Partition function of an Ising spin glass on a 3×4 patch of the triangular lattice

Spins σ = ±1 on sites a to l have H = −ΣJσσ′ over 23 bonds.
J = 1: af, cg, ch, fj, fk, gh, gl, hl, ij
J = −1: bf, dh, ef, jk
J = 2: bc, fg
J = −2: ab, ae, bg, cd, ei, ej, gk, kl
Bound ln Z at kT = 3.

Bounds are rounded outwards (lower ones down, upper ones up), and the gaps between them come from the printed numbers.

As a trial state, keep only the tree ab, ae, bg, cd, dh, ei, ej, fg, gk, hl, kl. Correlations multiply along it, with t₁ = tanh(1/3) = 0.3215 and t₂ = tanh(2/3) = 0.5828, so the other bonds' J⟨σσ⟩ are: af via bg, t₂³; bc via gklhd, −2t₁²t₂⁴; bf via g, t₂²; cg via dhlk, t₁²t₂³; ch via d, t₁t₂; ef via abg, t₂⁴; fj via gbae, t₂⁵; fk via g, −t₂²; gh via kl, t₁t₂²; gl via k, t₂²; ij via e, t₂²; jk via eabg, t₂⁵. Gibbs–Bogoliubov adds (t₁t₂ + 2t₂² + t₁t₂² + t₂³ + t₂⁴ + t₁²t₂³ + 2t₂⁵ − 2t₁²t₂⁴)/T to 12 ln 2 + 9 ln cosh(2/3) + 2 ln cosh(1/3), so ln Z ≥ 10.767. Retuning the tree's correlations gives 11.147, with bg moving most, to −0.95.

If a random tree contains each bond with probability ρ, then H is the mean of tree models with couplings J/ρ, and convexity bounds ln Z from above. With the three trees
ab, af, bc, bg, dh, ej, fj, fk, hl, ij, kl
ae, bf, cd, cg, ef, ei, fg, gh, gk, gl, jk
ab, ae, bc, bg, cd, ch, ei, ej, fg, gk, kl
equally likely, ln Z ≤ 12 ln 2 + 11 ln cosh(1) ≤ 13.090. Weighting all spanning trees by Π|J| makes ρ = |J| times the effective resistance: it runs from about 0.29 on bf to about 0.75 on cd. The unrounded values give 13.178.

Any n sites can hold Σρ ≤ n − 1, and within that limit the best ρ evens out |J|/ρ. The densest part is the whole graph, with Σ|J| = 33 for eleven tree bonds. So ln Z ≤ 12 ln 2 + 11 ln cosh(1) ≤ 13.090, whatever the signs.

Splitting Z by the relative signs of some spins merges them into one, which feels the sum of their fields. Each line bounds one branch's ln Z with its own best ρ, after any constant ΣJσσ′/T among the merged spins.
c = g: field −2d + 2f + 2h − 2k + l; 1/3 + 11 ln 2 + 10 ln cosh(14/15) ≤ 11.798
c = −g: field 4b − 2d − 2f + 2k − l; −1/3 + 11 ln 2 + ln cosh(4/3) + 5 ln cosh(16/15) + 2 ln cosh(1) + 2 ln cosh(2/3) ≤ 11.709
c = g = k: field −2d + 3f + 2h − j − l; −1/3 + 10 ln 2 + ln cosh(1) + 5 ln cosh(14/15) + 2 ln cosh(5/6) + ln cosh(2/3) ≤ 9.786
c = g = −k: field −2d + f + 2h + j + 3l; 1 + 10 ln 2 + 3 ln cosh(1) + 5 ln cosh(13/15) + ln cosh(2/3) ≤ 11.122
c = −g = k: field 4b − 2d − f − j − 3l; 1/3 + 10 ln 2 + ln cosh(4/3) + 6 ln cosh(1) + 2 ln cosh(2/3) ≤ 10.990
c = −g = −k: field 4b − 2d − 3f + j + l; −1 + 10 ln 2 + 2 ln cosh(4/3) + 3 ln cosh(10/9) + ln cosh(1) + ln cosh(2/3) + 2 ln cosh(1/2) ≤ 9.791
The table sums Z over these branches and those of further splits, giving each its own retuned tree for the lower bound. The spins are picked greedily for the upper bound, in an untimed search. Gaps are relative to ln Z − 12 ln 2, which by enumeration is 3.233.
spins merged | ln Z ≥ | ln Z ≤ | gap | time
cg | 11.376 | 12.448 | 33% | 0.1 s
cgk | 11.423 | 11.999 | 18% | 0.2 s
cgkf | 11.457 | 11.868 | 13% | 0.3 s
cgkfh | 11.489 | 11.752 | 8.1% | 0.6 s
cgkfha | 11.528 | 11.649 | 3.7% | 0.9 s
cgkfhae | 11.542 | 11.581 | 1.2% | 1 s
cgkfhaei | 11.550 | 11.551 | 0.031% | 0.3 s

Of twelve rings of 3 bonds, bcg, fgk and fjk are frustrated; of 13 rings of 4 bonds, bcgf, bchg, bfkg, efkj and fglk are frustrated. Enumeration gives the levels −27 (×2), −25 (×4), −23 (×4), −21 (×10), … and ln Z = 11.551. Bethe's choice ρ = 1 gives 11.102, which the bounds already show to be too low. At other temperatures, without branching, ln Z is bounded as follows.
T | tree ≥ | exact | reweighted ≤
12 | 8.46 | 8.51 | 8.66
6 | 8.91 | 9.11 | 9.64
3/2 | 19.19 | 19.30 | 22.90
3/4 | 36.81 | 36.83 | 44.70